Local-energy lower bounds in the S sector of charges −3, −1, +5 with masses 6, 1, 1

Particles 1, 2 and 3 have charges −3, −1, +5 and masses 6, 1, 1, and move in continuous space. With ħ = 1,
H = p₁²/12 + p₂²/2 + p₃²/2 − 15/r₁ − 5/r₂ + 3/r₁₂,
where r₁ and r₂ are measured from particle 3 and p₃ = −p₁ − p₂.
The S sector has L = 0 and even parity. Its continuum starts at E∞ = −675/7, the 1s energy of the pair (1, 3), whose reduced mass is 6/7. Bound the bottom E₁ of its spectrum from below without knowing any higher level, with gaps relative to the binding energy B = E∞ − E₁.

Bounds and the final range are rounded outwards (lower ends down, upper ends up). Gaps come from the printed numbers.

Barta's inequality. Take φ = exp(−S), which needn't be normalizable. Writing ψ = φf gives ⟨H⟩ = ∫ |φ|² Σᵢ|∇ᵢf|²/(2mᵢ) + ⟨Hφ/φ⟩, so E₁ is at least the infimum of the local energy Hφ/φ = V + Σᵢ(ΔᵢS − |∇ᵢS|²)/(2mᵢ). The poles of the potential V cancel if S's slope in each distance is exactly that pair's reduced mass times its attraction, here (6/7) × 15, 0.5 × 5 and −(6/7) × 3. That gives S₀ = (90/7)r₁ + 2.5r₂ − (18/7)r₁₂ and, with θᵢ the angle at particle i,
Hφ/φ = −2983/28 + (270/49) cos θ₁ + (45/7) cos θ₂ − (225/7) cos θ₃.
This is least on a straight line, since a stationary triangle would need all three cosines' coefficients to share a strict sign. With particle 1, 2 or 3 in the middle it is −27001/196, −27361/196 or −12241/196, so E₁ ≥ −27361/196. Dropping the repulsion and p₃² gives −687.5, which is worse. From above, 111 Hylleraas terms give E₁ ≤ −98.1087, which sets the scale B ≈ 1.680.

Cubic corrections. Take S = S₀ + P/(ℓ² + r₁² + r₂²) with ℓ = 0.3, where the cubic P leaves those slopes unchanged wherever two particles meet. Hφ/φ is concave in P, so the best P solves a convex problem. Its terms were dropped one at a time, always the one least missed on a sample of triangles. The table admits them in the reverse order, and gives the best bound so far:
term added | E₁ ≥ | gap/B
r₁₂² | −27361/196 | 25
r₁³ | −137.9 | 24
r₂(r₁² − r₁₂²) | −121.6 | 14
[r₁r₂(r₁ + r₂ − r₁₂) + r₁₂(r₁² + r₂²)/2] | −118.8 | 12
r₂³ | −118.1 | 12
r₁(r₂² − r₁₂²) | −117.3 | 11
r₁₂³ | −109.5 | 6.8
r₁² | −108.7 | 6.3
r₂² | −107.47 | 5.6
r₁₂(r₁² − r₂²) | −107.34 | 5.5
With all the terms, ℓ = 0.1 gives −112.3, ℓ = 0.6 gives −111.4 and ℓ = 1 gives −118.

Certificates. Clearing denominators turns Hφ/φ − E into a polynomial of degree 11, and its Bernstein coefficients are checked to be nonnegative on boxes of size and shape that cover all triangles, however large. With P's coefficients rounded, which can cost a little,
P = 0.96r₁₂² − 1.9r₁³ − 0.84r₂(r₁² − r₁₂²) proves E₁ ≥ −121.6;
P = 0.867r₁₂² − 5.23r₁³ − 2.35r₂³ − 2.27r₁₂³ − 2.63r₁(r₂² − r₁₂²) − 3.73r₂(r₁² − r₁₂²) + 4.68[r₁r₂(r₁ + r₂ − r₁₂) + r₁₂(r₁² + r₂²)/2] proves E₁ ≥ −109.6;
P = 0.54r₁² + 0.14r₂² + 0.77r₁₂² − 5.4r₁³ − 2r₂³ − 1.8r₁₂³ − 2.5r₁(r₂² − r₁₂²) − 3.3r₂(r₁² − r₁₂²) + 4.1[r₁r₂(r₁ + r₂ − r₁₂) + r₁₂(r₁² + r₂²)/2] proves E₁ ≥ −107.92. On a few triangles, the local energy of S₀ compares as follows with that for the last P, whose three parts use the unrounded slopes:
r₁, r₂, r₁₂ | Hφ/φ for S₀ | S's three slopes | V | terms linear in S | quadratic term | Hφ/φ
0.1, 0.2, 0.1 | −137.8 | 12.9, 1.93, −0.411 | −145.0000 | 164.7459 | −125.7634 | −106.0175
0.1, 0.2, 0.3 | −62.5 | 12.8, 2.53, 1.30 | −165.0 | 165.7 | −76.7 | −76.0
0.1, 0.5, 0.6 | −62.5 | 12.9, 0.417, 1.97 | −155.0 | 147.5 | −98.5 | −106.0
0.2, 0.1, 0.1 | −139.6 | 10.6, 2.90, −0.525 | −95.0 | 114.5 | −105.0 | −85.5
0.2, 0.3, 0.4 | −89.1 | 11.2, 1.74, 1.81 | −84.2 | 62.3 | −77.8 | −99.7
0.4, 0.5, 0.1 | −137.8 | 10.6, 2.33, −1.27 | −17.5 | 27.5 | −96.4 | −86.4
0.5, 0.2, 0.4 | −124.3 | 7.19, 3.73, 1.28 | −47.5 | 60.3 | −62.4 | −49.6
0.6, 0.8, 1 | −98.1 | 9.13, 1.77, 1.56 | −28.3 | 15.3 | −56.8 | −69.8

What holds the cubic bound down at ℓ = 0.3. The dual optimum (uncertified) is a distribution over the triangles where Hφ/φ is least. Each row merges nearby triangles and shows the heaviest:
weight | r₁, r₂, r₁₂
51% | 0.120, 0.411, 0.459
16% | 0.044, 0.244, 0.200 (flat)
13% | infinitely large, as 1.00 : 1.00 : ≈ 0 (flat)
10% | 0.0998, 0.0998, ≈ 0 (flat)
5% | infinitely large, as ≈ 0 : 1.00 : 1.00 (flat)
5% | 0.126, ≈ 0, 0.126 (flat)
< 1% | all others

Higher degrees. Take S = S₀ + P/(ℓ² + r₁² + r₂²)ⁿ, with P of degree 2n + 1 and ℓ from a coarse scan:
n | coefficients | ℓ | E₁ ≥ | gap/B | seconds
1 | 10 | 0.3 | −107.34 | 5.5 | 2
2 | 40 | 0.2 | −98.735 | 0.37 | 8
3 | 98 | 0.1 | −98.1987 | 0.054 | 80
So −98.1987 ≤ E₁ ≤ −98.1087. The binding energy lies between 1.6801 and 1.7702.